Ising model on the stretched triangular lattice: how to share the energy among clusters

The infinite stretched triangular lattice consists of the integer points (x, y) with x + y even, with metric R² = x² + 5y². Each site has a spin σ = ±1, and H = Σ J σᵢσⱼ − Σ h σᵢ, counting each pair once, with couplings labelled by symmetry class.

class | R² | example | pairs per site
1 | 4 | (0,0) to (2,0) | 1
2 | 6 | (0,0) to (1,1) | 2
3 | 14 | (0,0) to (3,1) | 2
4 | 16 | (0,0) to (4,0) | 1

Bound the ground-state energy per site, E₀, for (J₁, J₂, J₃, J₄, h) = (5, 2, 1, 2, 11), (4, 1, 3, 4, 14) and (6, 1, 2, −1, 11).

Lower bounds given as decimals are rounded down. Gaps come from the printed bounds.

With spatial averages M = ⟨σ⟩ and C = ⟨σᵢσⱼ⟩, the energy per site is E = J₁C₁ + 2J₂C₂ + 2J₃C₃ + J₄C₄ − hM. If a cluster's energy ε averages to E over its symmetry images, then E₀ ≥ min ε. Equal shares divide each coefficient by the number of such terms in the cluster. Optimized shares, from a linear program, move weight between terms that are congruent under the lattice's symmetries. Consistent marginals also allow differences of congruent products that are not in H, which average to zero too. Every bound is checked exactly on all states. The clusters need not be nested, and a site's letter also stands for its value.

sites | cluster | terms in M, C₁, C₂, C₃, C₄ | states up to symmetry
4 | a (0,0), b (2,0), c (−1,1), d (3,1) | 4, 1, 2, 2, 1 | 10
6 | a (1,−1), b (−2,0), c (0,0), d (2,0), e (4,0), f (1,1) | 6, 3, 4, 4, 2 | 30
7 | a (0,0), b (2,0), c (−1,1), d (1,1), e (3,1), f (0,2), g (2,2) | 7, 4, 8, 4, 1 | 48
10 | a (−2,0), b (0,0), c (2,0), d (−3,1), e (−1,1), f (1,1), g (3,1), k (−2,2), l (0,2), m (2,2) | 10, 7, 12, 8, 4 | 312
11 | a (−2,0), b (0,0), c (2,0), d (4,0), e (−1,1), f (1,1), g (3,1), k (−2,2), l (0,2), m (2,2), o (4,2) | 11, 8, 12, 8, 5 | 576

The 6-site cluster can be checked by hand. The table below lists its states up to symmetry, with their sums of the terms in M, C₁, C₂, C₃, C₄, and their energies.
For (5, 2, 1, 2, 11), equal shares for (M, C₁, C₂, C₃, C₄) are (−11/6, 5/3, 1, 1/2, 1), which gives ε₁ ≥ −28/3. Adding (17/24)(a + f) + (7/48)(b + e) − (41/48)(c + d) − (5/48)(bc + de) + (5/24)cd, which averages to 0, gives ε₁′ ≥ −11/2.
For (4, 1, 3, 4, 14), equal shares are (−7/3, 4/3, 1/2, 3/2, 2), which gives ε₂ ≥ −14. Adding −(4/15)(a + f) − (13/15)(b + e) + (17/15)(c + d) − (1/3)(bc + de) + (2/3)cd, which averages to 0, gives ε₂′ ≥ −46/5.
For (6, 1, 2, −1, 11), equal shares are (−11/6, 2, 1/2, 1, −1/2), which gives ε₃ ≥ −32/3. Adding (a + f) − (1/3)(b + e) − (2/3)(c + d), which averages to 0, gives ε₃′ ≥ −26/3.

abcdef | sums of its terms | 6ε₁ | 4ε₁′ | 6ε₂ | 5ε₂′ | 6ε₃ | 3ε₃′
++++++ | 6, 3, 4, 4, 2 | 12 | 8 | 12 | 10 | 0 | 0
+++++− | 4, 3, 0, 0, 2 | −2 | −7 | −8 | −4 | −14 | −13
++++−+ | 4, 1, 4, 0, 0 | −10 | −7 | −36 | −18 | −20 | −8
++++−− | 2, 1, 0, 0, 0 | −12 | −14 | −20 | −2 | −10 | −9
+++−++ | 4, −1, 0, 4, 0 | −42 | −22 | −28 | −38 | −32 | −12
+++−+− | 2, −1, 0, 0, 0 | −32 | −21 | −36 | −42 | −34 | −19
+++−−+ | 2, 1, 0, 0, −2 | −24 | −12 | −44 | −46 | −4 | 4
+++−−− | 0, 1, 0, 0, −2 | −2 | −3 | −16 | −20 | 18 | 9
++−+−+ | 2, −3, 0, 0, 2 | −40 | −21 | −28 | −26 | −64 | −26
++−+−− | 0, −3, 0, 0, 2 | −18 | −12 | 0 | 0 | −42 | −21
++−−++ | 2, −1, −4, 4, −2 | −56 | −22 | −36 | −46 | −16 | 0
++−−+− | 0, −1, 0, 0, −2 | −22 | −5 | −32 | −40 | −6 | −1
++−−−+ | 0, 1, −4, 0, 0 | −14 | 4 | −4 | −14 | 0 | 10
++−−−− | −2, 1, 0, 0, 0 | 32 | 29 | 36 | 22 | 34 | 21
+−++−+ | 2, −1, 4, −4, −2 | −32 | −22 | −84 | −46 | −40 | −16
+−++−− | 0, −1, 0, 0, −2 | −22 | −21 | −32 | 0 | −6 | −5
+−+−−+ | 0, −1, 0, −4, 0 | −22 | −11 | −44 | −34 | −36 | −10
+−+−−− | −2, −1, 0, 0, 0 | 12 | 6 | 20 | 22 | 10 | 7
+−−−−+ | −2, 3, −4, −4, 2 | 28 | 30 | 28 | 18 | 16 | 20
+−−−−− | −4, 3, 0, 0, 2 | 86 | 63 | 104 | 84 | 74 | 43
−++++− | 2, 3, −4, −4, 2 | −16 | −22 | −28 | −18 | −28 | −26
−+++−− | 0, 1, −4, 0, 0 | −14 | −21 | −4 | 14 | 0 | −10
−++−+− | 0, −1, 0, −4, 0 | −22 | −20 | −44 | −46 | −36 | −26
−++−−− | −2, 1, 0, 0, −2 | 20 | 6 | 12 | 6 | 40 | 14
−+−+−− | −2, −3, 0, 0, 2 | 4 | −3 | 28 | 26 | −20 | −16
−+−−+− | −2, −1, 4, −4, −2 | 12 | 12 | −28 | −34 | 4 | −2
−+−−−− | −4, 1, 4, 0, 0 | 78 | 54 | 76 | 58 | 68 | 32
−−++−− | −2, −1, −4, 4, −2 | −12 | −20 | 20 | 46 | 28 | 6
−−+−−− | −4, −1, 0, 4, 0 | 46 | 23 | 84 | 78 | 56 | 24
−−−−−− | −6, 3, 4, 4, 2 | 144 | 96 | 180 | 150 | 132 | 66

For (5, 2, 1, 2, 11), take σ = −1 only where x ≡ 0 mod 3 (3-site cell). Its moments (M, C₁, C₂, C₃, C₄) are (1/3, −1/3, −1/3, 1, −1/3), so E₀ ≤ −16/3. The table gives a lowest state of each cluster under equal shares, and its lower bounds. Gaps, in brackets, are relative to the ordering energy (a uniformly random configuration’s energy minus this one’s), 16/3. Consistent marginals gain nothing over optimized shares on these clusters. An entry “same” repeats the bound to its left.

sites | lowest state | equal | optimized
4 | +−−+ | −9 (69%) | same
6 | ++−−++ | −28/3 (75%) | −11/2 (3.1%)
7 | +++−−++ | −87/14 (17%) | −16/3
10 | +−+++−++−+ | −697/105 (24%) | −16/3
11 | ++−++−+++−+ | −203/30 (27%) | −16/3

So E₀ = −16/3. On 6 sites equal shares pick ++−−++, which, averaged over the cluster's symmetries, gives ⟨c⟩ = −1 but ⟨a⟩ = 1, although these are congruent.

For (4, 1, 3, 4, 14), take σ = −1 only where x ≡ 0, 1, 2 mod 7 (7-site cell). Its moments are (1/7, −1/7, 3/7, −5/7, −5/7), so E₀ ≤ −62/7. Gaps, in brackets, are relative to the ordering energy, 62/7. Consistent marginals gain nothing over optimized shares on these clusters.

sites | lowest state | equal | optimized
4 | +−+− | −12 (35%) | same
6 | +−++−+ | −14 (58%) | −46/5 (3.9%)
7 | +−++−+− | −13 (47%) | −62/7
10 | +−++−−++−+ | −1154/105 (24%) | −62/7
11 | +−−++−++−−+ | −1816/165 (24%) | −62/7

So E₀ = −62/7. On 6 sites equal shares pick +−++−+, which gives ⟨b⟩ = −1 but ⟨a⟩ = 1.

For (6, 1, 2, −1, 11), take σ = −1 only where x ≡ 0, 1 mod 5 (5-site cell). Its moments are (1/5, −3/5, 1/5, −3/5, 1/5), so E₀ ≤ −8. Gaps, in brackets, are relative to the ordering energy, 8. Consistent marginals gain nothing over optimized shares on these clusters.

sites | lowest state | equal | optimized
4 | +−++ | −25/2 (56%) | −26/3 (8.3%)
6 | ++−+−+ | −32/3 (33%) | −26/3 (8.3%)
7 | ++−+−++ | −68/7 (21%) | −8
10 | +−+++−++−+ | −10.520 (32%) | −8
11 | ++−++−+++−+ | −143/15 (19%) | −8

So E₀ = −8. On 4 sites equal shares pick +−++, which gives ⟨a⟩ = 0 but ⟨c⟩ = 1.

The linear programs for the two largest clusters took 0.1 s on 10 sites and 0.3 s on 11 sites.